From D towards DQG, one inequality at a time: PbCl, (9e, 7o)

The bond length is set to 2.49 Å. H is the Coulomb Hamiltonian of 9 electrons in the 7 natural orbitals of a ²B₁ CASSCF/def2-SVP (core potential on Pb) solution, with 15 inner orbitals (8 a₁, 1 a₂, 3 b₁, 3 b₂) kept full. This finite model is defined by its integrals in double precision, and its lower bounds say nothing about the continuum.

Orbitals (C2v labels; main atomic weights):
1 (b₁), 2 (b₂): Cl 3pπ
3 (a₁): σ; Pb 6s 77%, Cl 3p 19%
4 (a₁): mixed σ; Cl 3p 61%, Pb 6p 21%
5 (b₁): Pb 6pπ
6 (a₁): σ*; Pb 6p 63%, Cl 3p 17%, non-valence 13%
7 (b₂): Pb 6pπ

The determinant Φ with occupations |2222100⟩ and unpaired spins up lies at −651.2325 hartree. E is H's lowest doublet eigenvalue, in millihartree (mEh) from there, and −E will be called the correlation energy. Starting from the D lower bound, how much does each short violated inequality of type Q or G buy?

Energy bounds are rounded outwards (lower ones down, upper ones up). The gaps and percentages that follow come from the printed numbers.

⟨H⟩ is linear in the one- and two-electron density matrices (the moments), so its minimum under conditions that every state obeys is a lower bound, here certified in interval arithmetic. The minimizing moments are called the optimum. With annihilators a, occupations n = a†a and their total N, ⟨B†B⟩ ≥ 0 for any linear combination B of monomials aa (D), a†a† (Q) or a†a (G). With S_z = S = 1/2, the sum rules are ⟨X(N↑ − 5)⟩ = ⟨X(N↓ − 4)⟩ = ⟨XS₊⟩ = 0 for X = 1 or a†a.

Full CI (124 ²B₁ functions) gives a state Ψ with the leading weights |2222100⟩ 0.970, |2220120⟩ 0.0076, |2121111⟩ 0.0075, |2202102⟩ 0.0043, |2211102⟩ 0.0020, |1221210⟩ 0.0019 and occupations 1.996, 1.986, 1.986, 1.970, 1.003, 0.031, 0.027. Ψ proves E ≤ −28.118 and is numerically exact, so a lower bound's gap to that is its own slack. D gives E ≥ −4104.8, a gap of 14498% of the correlation energy, and DQG gives E ≥ −29.693 (5.6%, in 0.6 s). Each step below finds a few monomials that expose a violation in the last optimum, imposes the condition on all their combinations (a small block of its matrix), and minimizes again. Progress is given as a share of the way from D to DQG. Moments are uncertified, and those of the D optimum include the occupations 0.011, 0.013, 3.996, 4.040, 0.011, 0.916, 0.013.

Step 1. The optimum violates G on orbitals 3 [σ] and 4 [mixed σ]. For B = a†₄↑a₃↑, B†B = n₃↑(1−n₄↑) = n₃↑ − n₃↑n₄↑ has the mean 0.015 in Ψ, but −5.690 in that optimum. Then E ≥ −4006.1, up by 98.7, and 2.4% of the way.

Step 2. The optimum violates G on orbitals 2 [Cl 3pπ] and 3 [σ]. For B = a†₃↑a₂↑, B†B = n₂↑(1−n₃↑) = n₂↑ − n₂↑n₃↑ has the mean 0.007 in Ψ, but −3.670 in that optimum. Then E ≥ −3961.2, up by 44.9, and 3.5% of the way.

Step 3. The optimum violates G on orbitals 1 [Cl 3pπ] and 3 [σ]. For B = a†₃↑a₁↑, B†B = n₁↑(1−n₃↑) = n₁↑ − n₁↑n₃↑ has the mean 0.007 in Ψ, but −3.769 in that optimum. Then E ≥ −3550.6, up by 410.6, and 14% of the way.

Step 4. The optimum violates G on orbitals 2 [Cl 3pπ] and 3 [σ]. For B = a†₃↓a₂↑, B†B = n₂↑(1−n₃↓) = n₂↑ − n₂↑n₃↓ has the mean 0.007 in Ψ, but −3.058 in that optimum. Then E ≥ −3499.4, up by 51.2, and 15% of the way.

Step 5. The optimum violates G on orbitals 3 [σ] and 4 [mixed σ]. For B = a†₃↓a₄↓, B†B = (1−n₃↓)n₄↓ = n₄↓ − n₃↓n₄↓ has the mean 0.007 in Ψ, but −2.775 in that optimum. Then E ≥ −3425.2, up by 74.2, and 17% of the way.

Step 6. The optimum violates G on orbitals 1 [Cl 3pπ] and 3 [σ]. For B = a†₁↑a₃↓, B†B = (1−n₁↑)n₃↓ = n₃↓ − n₁↑n₃↓ has the rounded mean 0.000 in Ψ, but −3.363 in that optimum. Then E ≥ −3348.8, up by 76.4, and 19% of the way.

Step 7. The optimum violates G on orbitals 2 [Cl 3pπ] and 3 [σ]. For B = a†₂↓a₃↑, B†B = (1−n₂↓)n₃↑ = n₃↑ − n₂↓n₃↑ has the mean 0.006 in Ψ, but −2.401 in that optimum. Then E ≥ −3337.5, up by 11.3, and 19% of the way.

Step 8. The optimum violates G on orbitals 1 [Cl 3pπ] and 3 [σ]. For B = a†₃↑a₁↓, B†B = n₁↓(1−n₃↑) = n₁↓ − n₁↓n₃↑ has the mean 0.007 in Ψ, but −1.795 in that optimum. Then E ≥ −3322.9, up by 14.6, and 19% of the way.

Step 9. The optimum violates G on orbitals 2 [Cl 3pπ] and 4 [mixed σ]. For B = a†₄↑a₂↑, B†B = n₂↑(1−n₄↑) = n₂↑ − n₂↑n₄↑ has the mean 0.013 in Ψ, but −1.695 in that optimum. Then E ≥ −3269.0, up by 53.9, and 21% of the way.

Step 10. The optimum violates G on orbitals 1 [Cl 3pπ], 3 [σ], 4 [mixed σ] and 5 [Pb 6pπ]. Take B₁ = a†₃↑a₁↑ and B₂ = a†₄↑a₅↑.
rounded mean of | Ψ | after step 9
B₁†B₁ = n₁↑(1−n₃↑) = n₁↑ − n₁↑n₃↑ | 0.007 | 0.000
B₂†B₂ = (1−n₄↑)n₅↑ = n₅↑ − n₄↑n₅↑ | 0.015 | −0.435
B₁†B₂ = a†₁↑a₃↑a†₄↑a₅↑ = a†₁↑a†₄↑a₅↑a₃↑ | 0.000 | 2.237
The last column's −0.435 for B₂ is already impossible, and the cross term makes it worse. For B = B₁ − B₂, ⟨B†B⟩ = 0.000 − 0.435 − 2×2.237 = −4.909, against 0.022 in Ψ. Then E ≥ −3202.9, up by 66.1, and 22% of the way.

Some later steps, taken in the same way:
step | type | the block's lowest eigenvalue | E ≥ | of the way | gap over −E
15 | G | −1.2 | −2784.9 | 32% | 9804%
20 | G | −1.1 | −2662.5 | 35% | 9369%
30 | G | −0.95 | −2566.4 | 38% | 9027%
40 | G | −0.81 | −2419.1 | 41% | 8503%

At step 10, withdrawing the block of step 1, 2, 3, 4, 5, 6, 7, 8, 9 or 10 would cost 590.0, 415.7, under 0.1, 158.7, 119.5, 132.9, 18.8, 9.9, 95.0 or 66.1 mEh. After step 40, the whole matrices still have an eigenvalue of −0.92 in Q and −5.1 in G.